The mean radius and kinetic energy of a donor at the centre of a harmonic dot, for l = 0

One particle moves in the 3D continuum with H = −½∇² + V, where V = −1/r + r²/50. Its lowest state with angular momentum l = 0 is ψ, with energy E₀. Enclose the mean radius ⟨r⟩ and the kinetic energy ⟨T⟩, using trial functions that are exp(−κr) times a polynomial of n terms. Bounds are rounded outwards. Widths are taken from the printed bounds; other table entries, intermediate steps and diagnostics use unrounded values.

The bound τ is rounded up, except where it multiplies another number. The table's energies E and the margin after “within” are rounded up too.

As r² is convex in 1/r, it lies above its tangent at r = 5/2, 75/4 − 125/(4r). So V ≥ 3/8 − 13/(8r), and the second l = 0 level is at least β = 3/8 − (13/8)²/8 = 23/512 ≈ 0.04492.

Take the radial trial function φ = g = exp(−r). Averages over the density g²r² are [rᵏ] = (k + 2)!/(2×2ᵏ). Hφ = hg, with h = −1/2 + r²/50. So E = [h] = −1/2 + 3/50 = −11/25 = −0.44, and [h²] = 1/4 − 3/50 + 9/1000 = 199/1000 = 0.199, which before rounding leaves the variance σ² ≈ 0.0054000. By Temple and Eckart, φ's angle to ψ has tan θ ≤ τ = σ/(β − E) = 0.073485/0.48492 ≈ 0.152.

A small angle alone does not bound an unbounded A. But expanding ⟨ψ|A|φ⟩ about either state shows that their means differ by at most τ(Δ + Δ_ψ), where Δ and Δ_ψ are the standard deviations of A in φ and ψ. For A = r, φ has ⟨A⟩ = 3/2 = 1.5 and ⟨A²⟩ = 3, so Δ = 0.8660. The gap limits ψ's spread: Aψ's excited part has the energy ½⟨A′²⟩, so Δ_ψ² ≤ ⟨A′²⟩/(2(β − E)) ≤ 1.016². So ⟨A⟩ ≤ 1.500 + 0.1515×(0.8660 + 1.016) ≈ 1.786. From below, A ≥ 0 is enough (Weinhold): ⟨A⟩ ≥ ⟨ψ|A|φ⟩²/1.500 ≥ (1.500 − 0.1515×0.8660)²/(1.500(1 + τ²)) ≈ 1.220.

Take A = T. For l = 0, the kinetic energy T obeys T/2 − 1/r ≥ −1, so T ≤ 2(H + 1). The error δ = φ − ψ cos θ has ‖δ‖² ≤ τ²/(1 + τ²) = 0.022449 and, by Temple, ⟨δ|H − E₀|δ⟩ = E − E₀ ≤ σ²/(β − E) = 0.01114. So ⟨δ|T|δ⟩ ≤ 2(0.0111 + 0.0224×0.5600) < 0.0475. In φ, ⟨A⟩ = 1/2 = 0.5, and since √⟨A⟩ is a norm, cos θ √⟨A⟩ in ψ is within 0.218 of 0.7071. That gives [0.239, 0.875].

Each row takes the round κ with the least τ, in a range set by a numerical estimate of ⟨r⟩, with round coefficients up to n = 2 and Ritz vectors beyond, all evaluated in exact rationals. The times leave out the search:
n | κ | ms | E | σ | τ | ⟨r⟩ in φ | in ψ | ⟨T⟩ in φ | in ψ
1 | 1 | 0.3 | −0.440000 | 0.0735 | 0.152 | 1.500 | [1.22, 1.79] | 0.5000 | [0.239, 0.875]
2 | 4/3 | 0.5 | −0.447264 | 0.0324 | 0.0658 | 1.343 | [1.24, 1.46] | 0.6022 | [0.463, 0.762]
3 | 8/5 | 1 | −0.447829 | 0.0123 | 0.0249 | 1.347 | [1.309, 1.391] | 0.5875 | [0.533, 0.645]
4 | 4/3 | 3 | −0.447907 | 0.00608 | 0.0124 | 1.344 | [1.326, 1.366] | 0.5881 | [0.561, 0.616]
6 | 7/4 | 3 | −0.447913 | 0.000664 | 0.00135 | 1.3442 | [1.3422, 1.3466] | 0.5882 | [0.5851, 0.5912]
8 | 7/4 | 4 | −0.447913 | 0.000154 | 0.000313 | 1.3442 | [1.3437, 1.3448] | 0.5882 | [0.5874, 0.5889]
12 | 7/4 | 9 | −0.447913 | 4.88×10⁻⁶ | 9.91×10⁻⁶ | 1.344193 | [1.344178, 1.344211] | 0.588153 | [0.588131, 0.588176]

The last intervals are 0.0025% and 0.0077% of their middles wide. Finite differences (uncertified) give ⟨r⟩ = 1.344 and ⟨T⟩ = 0.5882, and the rest of the spectrum from 0.226, so β keeps 73% of the gap. The worked φ's true tan θ is 0.11, against 0.16. For ⟨r⟩, the true Δ_ψ is 0.728, against the last row's bound of 1.01.